At which order in the interaction does each density-matrix bound fail? HBeBr, (10e, 9o)

The model geometry is linear, with these bond lengths in Å: Be–Br 1.97; Be–H 1.33. H is the Coulomb Hamiltonian of 10 electrons in the 9 active orbitals of a ¹A₁ CASSCF/cc-pVDZ solution, with 15 inner orbitals (8 a₁, 1 a₂, 3 b₁, 3 b₂) kept full. The orbitals listed are the canonical Hartree–Fock orbitals of this H. This finite model is defined by its integrals in double precision, and its lower bounds say nothing about the continuum.

Orbitals (C2v labels; main atomic weights; outer means beyond the valence shells):
1 (a₁): Br 4sσ
2 (a₁): σ(Be–Br, Be–H); Br 4p 62%, Be 2s 22%
3 (a₁): σ(Be–H); H 1s 57%, Br 4p 24%
4 (b₁), 5 (b₂): Br 4pπ
6 (a₁): partly outer σ
7 (b₁), 8 (b₂): outer Br dπ
9 (a₁): σ*(Be–H); Be 2p 44%, H 1s 18%, non-valence 24%

The determinant Φ with occupations |222220000⟩ lies at −2587.6685 hartree. E is H's lowest singlet eigenvalue, in millihartree (mEh) from there, and −E will be called the correlation energy. Now let F be Φ's Fock operator and H(λ) = F + λ(H − F), with integrals again in double precision. E(λ) is its lowest singlet eigenvalue minus ⟨Φ|H(λ)|Φ⟩. How do the lower bounds on E(λ)/λ² depend on λ?

Energy bounds are rounded outwards (lower ones down, upper ones up). The gaps and percentages that follow come from the printed numbers.

⟨H⟩ is linear in the one- and two-electron density matrices (the moments), so its minimum under conditions that every state obeys is a lower bound, here certified in interval arithmetic. The minimizing moments are called the optimum. With annihilators a, occupations n = a†a and their total N, ⟨B†B⟩ ≥ 0 for any linear combination B of monomials aa (D), a†a† (Q) or a†a (G). For aaa (T1) or a†aa (T2), the three-electron terms cancel in ⟨B†B + BB†⟩ ≥ 0. The moments are spin-invariant, and obey the sum rules ⟨X(N − 10)⟩ = ⟨XS_z⟩ = 0 for X = 1 or a†a.

The orbital energies are −1014, −513, −472, −431, −431, 441, 498, 498, 637 mEh. As λ → 0, E/λ² tends to the MP2 energy. In it, moving electrons i,j → a,b gives −c(x² + y² − xy)/Δ, with the repulsion integrals x = (i,a|j,b) and y = (i,b|j,a), the rise Δ in orbital energies, and c = 1, 2 or 4 orderings of the indices. The largest terms are:
4,5 → 7,8: (4,7|5,8) = 54 and (4,8|5,7) = 10, so −4×(54² + 10² − 54×10)/1858 = −5.3
2,4 → 6,7: (2,6|4,7) = −46 and (2,7|4,6) = 7, so −4×(46² + 7² + 46×7)/1883 = −5.3
2,5 → 6,8: (2,6|5,8) = −46 and (2,8|5,6) = 7, so −4×(46² + 7² + 46×7)/1883 = −5.3
2,3 → 6,9: (2,6|3,9) = −49 and (2,9|3,6) = −39, so −4×(49² + 39² − 49×39)/2063 = −3.9
3,3 → 9,9: (3,9|3,9) = 86, so −86²/2218 = −3.3
4,4 → 7,7: (4,7|4,7) = 74, so −74²/1858 = −2.9
5,5 → 8,8: (5,8|5,8) = 74, so −74²/1858 = −2.9
From unrounded integrals, all terms add up to −51.05 (uncertified).

Bounds on E/λ², from above by the numerically exact full-CI state Ψ, with each gap as a share of that correlation energy. Pauli caps each spin orbital at one electron, and – was not solved.
λ | weight of Φ | upper | D+Pauli | DQ | DG | DQG | DQG+T1 | DQG+T1+T2
1/32 | 0.99997 | −51.297 | −71598 (139475%) | −271 (428%) | −60.14 (17%) | −55.30 (7.8%) | −52.218 (1.8%) | –
1/16 | 0.99990 | −51.546 | −36206 (70140%) | −268 (420%) | −60.48 (17%) | −55.57 (7.8%) | −52.465 (1.8%) | –
1/8 | 0.9996 | −52.0571 | −18515 (35467%) | −263 (405%) | −61.18 (18%) | −56.13 (7.8%) | −52.977 (1.8%) | −52.0575 (0.00077%)
1/4 | 0.9983 | −53.1320 | −9727 (18207%) | −255 (380%) | −62.70 (18%) | −57.33 (7.9%) | −54.073 (1.8%) | −53.1339 (0.0036%)
1/2 | 0.9924 | −55.5304 | −5481 (9770%) | −260 (368%) | −66.20 (19%) | −60.06 (8.2%) | −56.589 (1.9%) | −55.5420 (0.021%)
1 | 0.962 | −61.6980 | −3318 (5278%) | −294 (377%) | −75.64 (23%) | −67.32 (9.1%) | −63.325 (2.6%) | −61.7736 (0.12%)
2 | 0.694 | −86.736 | −2067 (2283%) | −778 (797%) | −123.9 (43%) | −100.23 (16%) | −94.04 (8.4%) | −88.292 (1.8%)
−1/2 | 0.9944 | −47.5986 | −10153 (21230%) | −354 (644%) | −55.44 (16%) | −51.42 (8.0%) | −48.737 (2.4%) | −47.6071 (0.018%)
−1 | 0.980 | −44.8119 | −7052 (15637%) | −645 (1339%) | −52.28 (17%) | −48.86 (9.0%) | −46.371 (3.5%) | −44.8575 (0.10%)
seconds at λ = 1 | – | – | 0.2 | 0.2 | 0.2 | 0.2 | 0.6 | 5.9

If a gap in E goes as λᵖ, then doubling λ multiplies the gap in E/λ² by 2ᵖ⁻².
conditions | λ | p
D+Pauli | 1/32 to 1/16 | 2 + log₂(36154.454/71546.703) = 1.0
DQ | 1/32 to 1/16 | 2 + log₂(216.454/219.703) = 2.0
DG | 1/32 to 1/16 | 2 + log₂(8.934/8.843) = 2.0
DQG | 1/32 to 1/16 | 2 + log₂(4.024/4.003) = 2.0
DQG+T1 | 1/32 to 1/16 | 2 + log₂(0.919/0.921) = 2.0
DQG+T1+T2 | 1/4 to 1/2 | 2 + log₂(0.0116/0.0019) = 4.6
To judge by these couplings: D+Pauli fails already at first order; DQ, DG, DQG and DQG+T1 get the second-order (MP2) term wrong; DQG+T1+T2 has an error that falls much faster than λ².

An eigenvalue is the least value of a condition's mean square over B with coefficients of norm 1. These are uncertified, like the moments below (– if above −10⁻⁵).
λ | 1/8 | 1/4 | 1/2 | 1 | 2 | −1/2 | −1
G at the DQ optimum | −0.016 | −0.067 | −0.25 | −1.0 | −2.8 | −0.31 | −2.0
T1 at the DQG optimum | −0.00006 | −0.00026 | −0.0011 | −0.0053 | −0.041 | −0.00089 | −0.0027
T2 at the DQG optimum | −0.00008 | −0.00035 | −0.0015 | −0.0075 | −0.075 | −0.0011 | −0.0036

At λ = 1/4, the DQ optimum violates G, for example on orbitals 2 [σ(Be–Br, Be–H)] and 4 [Br 4pπ]. Take B₁ = a†₄↓a₂↓ and B₂ = a†₂↑a₄↑.
rounded mean of | Ψ | DQ
B₁†B₁ = n₂↓(1−n₄↓) = n₂↓ − n₂↓n₄↓ | 0.0003 | −0.0003
B₂†B₂ = (1−n₂↑)n₄↑ = n₄↑ − n₂↑n₄↑ | 0.0005 | −0.0004
B₁†B₂ = a†₂↓a₄↓a†₂↑a₄↑ = a†₂↑a†₂↓a₄↓a₄↑ | 0.0001 | 0.0022
The last column's −0.0004 for B₂ is already impossible, and the cross term makes it worse. For B = B₁ − B₂, ⟨B†B⟩ = −0.0003 − 0.0004 − 2×0.0022 = −0.0051, against 0.0006 in Ψ.

At λ = 1/4, the DQG optimum violates T1, for example on orbitals 4, 5 [Br 4pπ] and 7, 8 [outer Br dπ]. Take B₁ = a₇↑a₅↓a₅↑ and B₂ = a₈↓a₅↑a₄↑ (braces are anticommutators).
rounded mean of | Ψ | DQG
{B₁†, B₁} = n₅↑n₅↓n₇↑ + (1−n₅↑)(1−n₅↓)(1−n₇↑) = 1 − n₅↑ − n₅↓ − n₇↑ + n₅↑n₅↓ + n₅↑n₇↑ + n₅↓n₇↑ | 0.00048 | 0.00044
{B₂†, B₂} = n₄↑n₅↑n₈↓ + (1−n₄↑)(1−n₅↑)(1−n₈↓) | 0.00032 | 0.00010
{B₁†, B₂} = −[n₅↑ + (1−n₅↑)]a†₅↓a†₇↑a₈↓a₄↑ = −a†₅↓a†₇↑a₈↓a₄↑ | 0.00027 | 0.00030
In the last column the cross term's size exceeds the Cauchy–Schwarz limit √(0.00044×0.00010) = 0.00021. For B = B₁ − 2B₂, ⟨B†B + BB†⟩ = 0.00044 + 4×0.00010 − 4×0.00030 = −0.00036, against 0.00068 in Ψ.

At λ = 1/4, the DQG optimum violates T2, for example on orbitals 2 [σ(Be–Br, Be–H)], 4 [Br 4pπ], 6 [partly outer σ] and 7 [outer Br dπ]. Take B₁ = a†₇↓a₇↑a₂↑ and B₂ = a†₆↓a₇↑a₄↑.
rounded mean of | Ψ | DQG
{B₁†, B₁} = n₂↑n₇↑(1−n₇↓) + (1−n₂↑)(1−n₇↑)n₇↓ = n₇↓ + n₂↑n₇↑ − n₂↑n₇↓ − n₇↑n₇↓ | 0.00023 | 0.00016
{B₂†, B₂} = n₄↑(1−n₆↓)n₇↑ + (1−n₄↑)n₆↓(1−n₇↑) | 0.00011 | −0.00002
{B₁†, B₂} = −[n₇↑ + (1−n₇↑)]a†₂↑a†₆↓a₇↓a₄↑ = −a†₂↑a†₆↓a₇↓a₄↑ | −0.00008 | −0.00014
The last column's −0.00002 for B₂ is already impossible, and the cross term makes it worse. For B = B₁ + B₂, ⟨B†B + BB†⟩ = 0.00016 − 0.00002 − 2×0.00014 = −0.00014, against 0.00018 in Ψ.

At λ = 2, the DQ optimum violates G, for example on orbitals 6 [partly outer σ] and 9 [σ*(Be–H)]. For B = a†₆↑a₉↑, B†B = (1−n₆↑)n₉↑ = n₉↑ − n₆↑n₉↑ has the mean 0.094 in Ψ, but −0.458 in that optimum.

At λ = −1, the DG optimum violates Q, for example on orbitals 3 [σ(Be–H)] and 4, 5 [Br 4pπ]. Take B₁ = a†₃↑a†₃↓, B₂ = a†₄↑a†₄↓ and B₃ = a†₅↑a†₅↓.
rounded mean of | Ψ | DG
B₁†B₁ = (1−n₃↑)(1−n₃↓) = 1 − n₃↑ − n₃↓ + n₃↑n₃↓ | 0.0017 | 0.0028
B₂†B₂ = (1−n₄↑)(1−n₄↓) = 1 − n₄↑ − n₄↓ + n₄↑n₄↓ | 0.0015 | 0.0016
B₃†B₃ = (1−n₅↑)(1−n₅↓) = 1 − n₅↑ − n₅↓ + n₅↑n₅↓ | 0.0015 | 0.0016
B₁†B₂ = a₃↓a₃↑a†₄↑a†₄↓ = a†₄↑a†₄↓a₃↓a₃↑ | 0.0005 | 0.0017
B₁†B₃ = a₃↓a₃↑a†₅↑a†₅↓ = a†₅↑a†₅↓a₃↓a₃↑ | 0.0005 | 0.0017
B₂†B₃ = a₄↓a₄↑a†₅↑a†₅↓ = a†₅↑a†₅↓a₄↓a₄↑ | 0.0005 | −0.0018
For B = B₁ − B₂ − B₃, the last column gives ⟨B†B⟩ = 0.0028 + 0.0016 + 0.0016 − 2×0.0017 − 2×0.0017 − 2×0.0018 = −0.0044, against 0.0037 in Ψ.

The DQ gap is 17 times the DG gap with repulsion (λ = 1), and 80 times it with attraction (λ = −1).